Strictly correlated electrons in Kr⁸⁺ 1s² (2s,2p)⁸ (3s,3p)⁸ 3d¹⁰

In the continuum and atomic units, Kr⁸⁺ is given a spherical model density ρ by Slater's rules, with ζ rounded to two decimals. Each shell's radial distribution is ∝ r²ⁿ exp(−2ζr): 1s² has n = 1, ζ = 36 − 0.3 = 35.7; (2s,2p)⁸ has n = 2, ζ = (36 − 7·0.35 − 2·0.85)/2 → 15.93; (3s,3p)⁸ has n = 3, ζ = (36 − 7·0.35 − 8·0.85 − 2)/3 → 8.25; 3d¹⁰ has n = 3, ζ = (36 − 9·0.35 − 18)/3 → 4.95. Pairs at distance d repel with w = 1/d. V is the least mean repulsion of any plan, a joint distribution of the 28 positions with density ρ.

Bounds on V are rounded outwards (lower ones down, upper ones up), and percentages come from the printed numbers unless stated otherwise. Each ⟨1/r⟩_k is rounded up.

Per electron, the shells have
shell | ⟨1/r⟩ | ⟨r⟩ | ⟨r²⟩ | mean 1/d with itself and later shells
1s | 35.7 | 0.0420 | 0.00235 | 22.31, 7.793, 2.750, 1.650
2sp | 7.96 | 0.157 | 0.0296 | 5.787, 2.696, 1.645
3sp | 2.75 | 0.424 | 0.206 | 2.130, 1.527
3d | 1.65 | 0.707 | 0.571 | 1.278
The Hartree energy is U = ½∬ρρ/d ≈ 2·22.31 + 16·7.793 + 16·2.750 + 20·1.650 + 32·5.787 + 64·2.696 + 80·1.645 + 32·2.130 + 80·1.527 + 50·1.278 ≈ 990. The unrounded terms give 989.805, which is used below.

A first bound uses only ∫r²ρ ≈ 2·0.00235 + 8·0.0296 + 8·0.206 + 10·0.571 ≈ 7.60. As Σ_{i<j} d² = 28Σ|r_i|² − |Σr_i|², the mean d² of the 378 pairs is at most (2/27)·7.60 ≈ 0.563, and since w is falling and convex in d², V is at least 378 times w at that d²: V ≥ 503.

A simple plan puts electron k in the k-th concentric shell of unit charge, in a random direction. By Newton's theorem it sees the inner ones as central charges, so V ≤ Σ(k − 1)⟨1/r⟩_k ≤ 1·21.2 + 2·13.8 + 3·10.5 + 4·8.65 + 5·7.42 + 6·6.48 + 7·5.71 + 8·5.04 + 9·4.44 + 10·3.92 + 11·3.48 + 12·3.12 + 13·2.83 + 14·2.60 + 15·2.40 + 16·2.23 + 17·2.08 + 18·1.94 + 19·1.82 + 20·1.70 + 21·1.59 + 22·1.48 + 23·1.37 + 24·1.26 + 25·1.15 + 26·1.02 + 27·0.816 ≤ 915.

Upper bounds. The mean number N(r) within r is 1, 2, … at r = 0.0360, 0.0610, 0.0851, 0.106, 0.125, 0.145, 0.165, 0.187, 0.212, 0.240, 0.272, 0.305, 0.338, 0.370, 0.402, 0.434, 0.466, 0.499, 0.534, 0.571, 0.610, 0.654, 0.704, 0.761, 0.831, 0.923, 1.07. Cut ρ into 2800 thin shells of equal weight, deal them into 100 equally likely configurations, optimize each one's angles and rotate it at random. Placing electrons at N(r) = t, 1 + t, 2 + t, … for 0 < t < 1 gives V ≤ 835.18, the zigzag t, 2 − t, 2 + t, 4 − t, 4 + t, … gives 833.64, and annealing the deal gives 833.36 (37 s).

Lower bounds. Suppose w ≥ g = u(r) + u(r′) + Σ_{l≤L} K_l(r, r′) P_l(cos θ) at all radii and mutual angles θ, where each kernel K_l is positive semidefinite. Summed over all pairs and self-pairs, its term is a sum of squared multipole moments, which average at least those of ρ (zero for l > 0). So V ≥ 27∫ρu + ½∬ρρK₀ − ½Σ∫ρK_l(r, r). A semidefinite program finds g in 22 radial splines, and interval arithmetic checks it everywhere, lowering it slightly where needed. Gaps to the best plan are relative to U − V ≈ 156:
L | unknowns | V ≥ | gap | time | g at r = r′ = 0.37
0 | 253 | 641.36 | 123% | 20 s | 1.35
1 | 506 | 795.31 | 24% | 40 s | 1.91 + 0.84 cos θ
2 | 759 | 821.59 | 7.5% | 48 s | 2.08 + 1.10 cos θ + 0.37 P₂
3 | 1012 | 830.94 | 1.6% | 48 s | 2.20 + 1.32 cos θ + 0.62 P₂ + 0.22 P₃
4 | 1265 | 832.49 | 0.56% | 59 s | 2.24 + 1.41 cos θ + 0.75 P₂ + 0.31 P₃ + 0.08 P₄
6 | 1771 | 832.69 | 0.43% | 67 s | 2.26 + 1.44 cos θ + 0.79 P₂ + 0.35 P₃ + 0.11 P₄ + 0.02 P₅
8 | 2277 | 832.73 | 0.40% | 82 s | 2.26 + 1.44 cos θ + 0.79 P₂ + 0.35 P₃ + 0.11 P₄ + 0.02 P₅
Terms of g under 0.005 in size are left out.

So 832.73 ≤ V ≤ 833.36, and rounding outwards, −157.08 ≤ V − U ≤ −156.44. What follows is uncertified. In the best plan, multipole fluctuations account for 3% of the unrounded gap (l = 1), 5% (l = 2), 5% (l = 3), 4% (l = 4), 4% (l = 5), 3% (l = 6) and 3% (l = 7). The rest is any other l, w − g on the plan's pairs, and discretization. The point-charge-plus-continuum model of V − U, −1.451∫ρ^(4/3) + 0.005317∫|∇ρ|²/ρ^(4/3) ≈ −163.03 + 6.56 = −156.47, lies inside that bracket.

The bound's derivative approximates the Kantorovich potential v = δV/δρ; a trap −v would balance the repulsion. The last three columns are averages over the best plan, for an electron at r and for the count within r:
r | N(r) | ρ | v − v(1.4) | r² × outward force | distance to nearest neighbour | count's variance
0.015 | 0.19 | 10047 | 108 | 0.04 | 0.074 | 0.2
0.026 | 0.58 | 4783 | 106 | 0.19 | 0.069 | 0.2
0.098 | 3.60 | 401 | 81.8 | 2.82 | 0.099 | 0.3
0.16 | 6.77 | 152 | 66.3 | 5.46 | 0.14 | 0.3
0.23 | 9.65 | 52 | 53.7 | 8.14 | 0.19 | 1.0
0.32 | 12.46 | 24 | 42.0 | 11.12 | 0.26 | 1.1
0.42 | 15.57 | 14 | 32.7 | 14.15 | 0.31 | 0.6
0.51 | 18.32 | 8.9 | 26.3 | 16.54 | 0.37 | 0.8
0.63 | 21.46 | 4.6 | 19.6 | 19.16 | 0.43 | 0.8
0.79 | 24.44 | 1.9 | 13.1 | 21.75 | 0.53 | 0.8
1.2 | 27.51 | 0.15 | 3.00 | 24.87 | 0.84 | 0.2
1.4 | 27.84 | 0.038 | 0 | 25.73 | 1.0 | 0.1

How closely the rounded series for g follow w at r = r′ = 0.37:
θ | w | L = 1 | L = 2 | L = 4 | L = 8
15° | 10.35 | 2.72 | 3.48 | 4.58 | 4.73
30° | 5.22 | 2.64 | 3.26 | 4.03 | 4.11
45° | 3.53 | 2.50 | 2.95 | 3.34 | 3.36
60° | 2.70 | 2.33 | 2.58 | 2.69 | 2.70
75° | 2.22 | 2.13 | 2.22 | 2.21 | 2.22
90° | 1.91 | 1.91 | 1.90 | 1.90 | 1.91
105° | 1.70 | 1.69 | 1.65 | 1.69 | 1.70
120° | 1.56 | 1.49 | 1.48 | 1.55 | 1.56
150° | 1.40 | 1.18 | 1.36 | 1.39 | 1.40
180° | 1.35 | 1.07 | 1.35 | 1.35 | 1.35

Each program's dual is a relaxed pair distribution. In any plan 28 + 2⟨Σ_{i<j} P_l(cos θ)⟩ is a mean square, but these distributions need to keep it nonnegative only for l ≤ L:
l | L = 1 | L = 2 | L = 4 | L = 8 | plan
1 | 0.2 | 0.2 | 0.2 | 0.1 | 0.2
2 | −338 | 1.6 | 1.3 | 1.4 | 1.3
3 | 65 | −327 | 4 | 4 | 5
4 | 292 | 261 | 4 | 5 | 9
5 | −18 | 7 | −72 | 23 | 19
6 | −175 | 234 | 148 | 91 | 96